Choosing moments to bound the energy of an eight-site piece of the square lattice in the extended Hubbard model

The sites, with one orbital each, lie on a square grid:

 1   2   3
 4   5   6   7
     8

The nine nearest-neighbour bonds are 1–2–3, 4–5–6–7, 1–4, 2–5, 3–6 and 5–8. The Hamiltonian is H = −t Σ hᵢⱼ + U Σ nᵢ↑nᵢ↓ + V Σ (nᵢ − 1)(nⱼ − 1), where hᵢⱼ = Σσ (c†ᵢσ cⱼσ + h.c.) hops along a bond. Here t = 1, U = 8 and V = 2 on the bonds, so energies are in units of t.

E₀ is the lowest energy of this finite lattice model with four electrons. Which of 11 families of constraints raise a lower bound on it most cheaply?

Bounds are rounded outwards (lower ones down, upper ones up). Unless stated otherwise, gaps and percentages come from the printed numbers.

The one-electron levels are ±2.577, ±1.254, ±0.797 and ±0.388, so four free electrons close a shell below a gap of 0.457, at a total of −7.66. With the interaction, the best determinant found, which breaks spin symmetry with |n↑ − n↓| up to 0.77, gives E₀ ≤ −3.6977, and a Lanczos vector of spin 1 over 784 determinants gives E₀ ≤ −4.2055. Their difference, 0.5078, serves as the correlation energy.

A ground state makes the matrix ⟨A†B⟩ positive semidefinite for A, B in any list of operators, and has ⟨A†(Σnᵢ − 4)⟩ = 0, so the least ⟨H⟩ under these conditions is a lower bound. The first list has 1, cᵢσ, nᵢ, nᵢ↑nᵢ↓, cᵢ↑cᵢ↓, the spins Sᵢ and their adjoints. Averaging over spin rotations leaves 212 unknown moments, and the bound is −8.3601. No state has the optimal moments found. They make site 5 empty, single and double with probabilities p₀ = 0.229, p₁ = 0.771 and p₂ = 0.000, for which Cauchy–Schwarz limits √(⟨h₂₅⟩² + ⟨h₄₅⟩² + ⟨h₅₆⟩² + ⟨h₅₈⟩²) to √(8p₁)(√p₀ + √p₂) = 1.19, yet they have √(1.059² + 0.663² + 0.867² + 0.646²) = 1.65.

At site 2 the equations of motion are
  [c₂↑, H] = −c₁↑ − c₃↑ − c₅↑ + 8n₂↓c₂↑ + φc₂↑,
  [n₂↓c₂↑, H] = 8n₂↓c₂↑ + φn₂↓c₂↑ − (n₂↓c₁↑ − S⁻₂c₁↓ + c†₁↓c₂↑c₂↓) − (n₂↓c₃↑ − S⁻₂c₃↓ + c†₃↓c₂↑c₂↓) − (n₂↓c₅↑ − S⁻₂c₅↓ + c†₅↓c₂↑c₂↓),
where φ = 2(n₁ − 1) + 2(n₃ − 1) + 2(n₅ − 1) is the potential of the other sites.
They suggest some of these 11 candidates, each taken together with adjoints, spin-rotated images and i ↔ j:
- Hubbard operators: nᵢ↓cᵢ↑ on the 8 sites
- bond hops: c†ᵢσ cⱼσ′ on the 9 bonds
- bond pairs: cᵢσ cⱼσ′ on the 9 bonds
- spin-dressed electrons: Sᶻᵢcⱼ↑ + S⁻ᵢcⱼ↓ on the 9 bonds
- charge-dressed electrons: nᵢcⱼ↑ on the 9 bonds
- pair-dressed holes: c†ⱼ↓cᵢ↑cᵢ↓ on the 9 bonds
- spin twists: Sᵢ×Sⱼ on the 9 bonds
- distant hops: c†ᵢσ cₖσ′ on the 11 pairs i, k two bonds apart
- distant pairs: cᵢσ cₖσ′ on the 11 pairs i, k two bonds apart
- three-site density matrices: ρ ⪰ 0 on the 15 connected triples
- stationarity conditions: ⟨[H, A†B]⟩ = 0, true of any eigenstate, for A and B of the form cᵢ↑ or nᵢ↓cᵢ↑

Each round tries every candidate left. The table gives the share of the remaining gap that it closes, and in brackets the moments that it adds. Of those that close at least 2% and a third of the round's largest share, the best per added moment is kept. A row ends when its family is kept. We stop after six rounds. Figures for sets whose bounds aren't printed use unrounded values.

candidate | round 1 | round 2 | round 3 | round 4 | round 5 | round 6
Hubbard operators | 8% (84) | 3% (66) | 4% (66) | 1% (44) | 0% (44) | 0% (24)
bond hops | 53% (305) | 55% (249)
bond pairs | 26% (144)
spin-dressed electrons | 0% (264) | 3% (231) | 8% (201) | 3% (180) | <0.1% (144) | <0.1% (90)
charge-dressed electrons | 31% (260) | 21% (227) | 2% (197) | 1% (176) | 0.1% (140) | 0.1% (86)
pair-dressed holes | 5% (240) | 1% (177) | 6% (162) | 1% (141) | 0.1% (105) | 0.1% (90)
spin twists | 0.1% (36) | 0% (36) | <0.1% (117) | 0.1% (117) | 0% (216) | 1% (132)
distant hops | 25% (376) | 14% (308) | 36% (483) | 31% (287)
distant pairs | 0% (198) | 6% (396) | 25% (287)
three-site density matrices | 61% (1080) | 49% (1002) | 23% (897) | 17% (875) | 12% (860)
stationarity conditions | 0% (112) | 0% (112) | 1% (103) | 1% (103) | 0.3% (92) | 7% (65)

round | added | moments | largest block | seconds for the kept set | E₀ ≥ | gap/correlation energy
1 | bond pairs | 356 | 17 | 0.1 | −7.2687 | 603%
2 | bond hops | 605 | 34 | 0.3 | −5.5750 | 270%
3 | distant pairs | 892 | 34 | 0.6 | −5.2391 | 204%
4 | distant hops | 1179 | 56 | 1.2 | −4.9157 | 140%
5 | three-site density matrices | 2039 | 56 | 6.0 | −4.8281 | 123%
6 | stationarity conditions | 2104 | 56 | 6.1 | −4.7827 | 114%

The distant pairs work together with the bond pairs: they raise the bound by under 0.001 in round 1, but by 0.180 in round 2. Once the bond hops are in, the gain from three-site density matrices falls from 1.496 to 0.314. Leaving one family out of the final set multiplies its gap by 1.14 (bond pairs), 2.1 (bond hops), 1.12 (distant pairs), 1.37 (distant hops), 1.23 (three-site density matrices) and 1.08 (stationarity conditions).

Here are some uncertified moments of the optima found, beside the trial state's. Some spin correlations are left out.

moment | round 1 | round 2 | round 6 | trial state
⟨n₁⟩ | 0.553 | 0.583 | 0.580 | 0.557
⟨n₂⟩ | 0.632 | 0.614 | 0.610 | 0.609
⟨n₃⟩ | 0.492 | 0.463 | 0.460 | 0.475
⟨n₄⟩ | 0.482 | 0.421 | 0.438 | 0.444
⟨n₅⟩ | 0.856 | 0.857 | 0.847 | 0.865
⟨n₁↑n₁↓⟩ | 0.002 | 0.004 | 0.007 | 0.006
⟨n₂↑n₂↓⟩ | 0.012 | 0.016 | 0.019 | 0.018
⟨n₃↑n₃↓⟩ | 0.002 | 0.002 | 0.005 | 0.006
⟨n₄↑n₄↓⟩ | 0.002 | 0.001 | 0.005 | 0.007
⟨n₅↑n₅↓⟩ | 0.070 | 0.071 | 0.070 | 0.073
⟨h₁₂⟩ | 0.742 | 0.810 | 0.717 | 0.669
⟨h₁₄⟩ | 0.741 | 0.747 | 0.768 | 0.734
⟨h₂₃⟩ | 0.740 | 0.764 | 0.731 | 0.813
⟨h₂₅⟩ | 0.851 | 0.731 | 0.603 | 0.311
⟨h₃₆⟩ | 0.748 | 0.761 | 0.695 | 0.557
⟨S₁·S₂⟩ | – | – | −0.089 | −0.063
⟨S₁·S₄⟩ | – | – | −0.038 | −0.008
⟨S₂·S₃⟩ | – | – | −0.031 | −0.030
⟨S₂·S₅⟩ | – | – | −0.083 | 0.043

The mean occupations per one-electron orbital, each rounded on its own, are:

level | round 1 | round 2 | round 6 | trial state
−2.577 | 1.803 | 1.994 | 1.770 | 1.651
−1.254 | 1.349 | 1.035 | 1.101 | 0.938
−0.797 | 0.633 | 0.610 | 0.640 | 0.877
−0.388 | 0.126 | 0.119 | 0.205 | 0.253
0.388 | 0.030 | 0.070 | 0.064 | 0.056
0.797 | 0.051 | 0.108 | 0.093 | 0.085
1.254 | 0.004 | 0.018 | 0.065 | 0.073
2.577 | 0.004 | 0.045 | 0.062 | 0.068

With the multipliers checked in interval arithmetic, the families kept give −4.7827 ≤ E₀ ≤ −4.2055. For other values of V, here is the bracket with the first list and Hubbard operators, and the share of it that one more family closes.

V | 0 | 1 | 4 | 8
E₀ ≤ | −5.860 | −4.762 | −5.814 | −16.687
E₀ ≥ | −6.783 | −7.269 | −12.490 | −31.797
bond hops | 16% | 47% | 45% | 9%
bond pairs | 0% | 26% | 46% | 88%
spin-dressed electrons | 61% | 26% | 10% | 2%
charge-dressed electrons | 41% | 61% | 83% | 99%
pair-dressed holes | 12% | 5% | 2% | 1%
spin twists | 0% | 0% | 0% | 0%
distant hops | 2% | 22% | 31% | 37%
distant pairs | 1% | 1% | 0% | 0%
three-site density matrices | 46% | 61% | 84% | 99%
stationarity conditions | 14% | 0% | 0% | 0%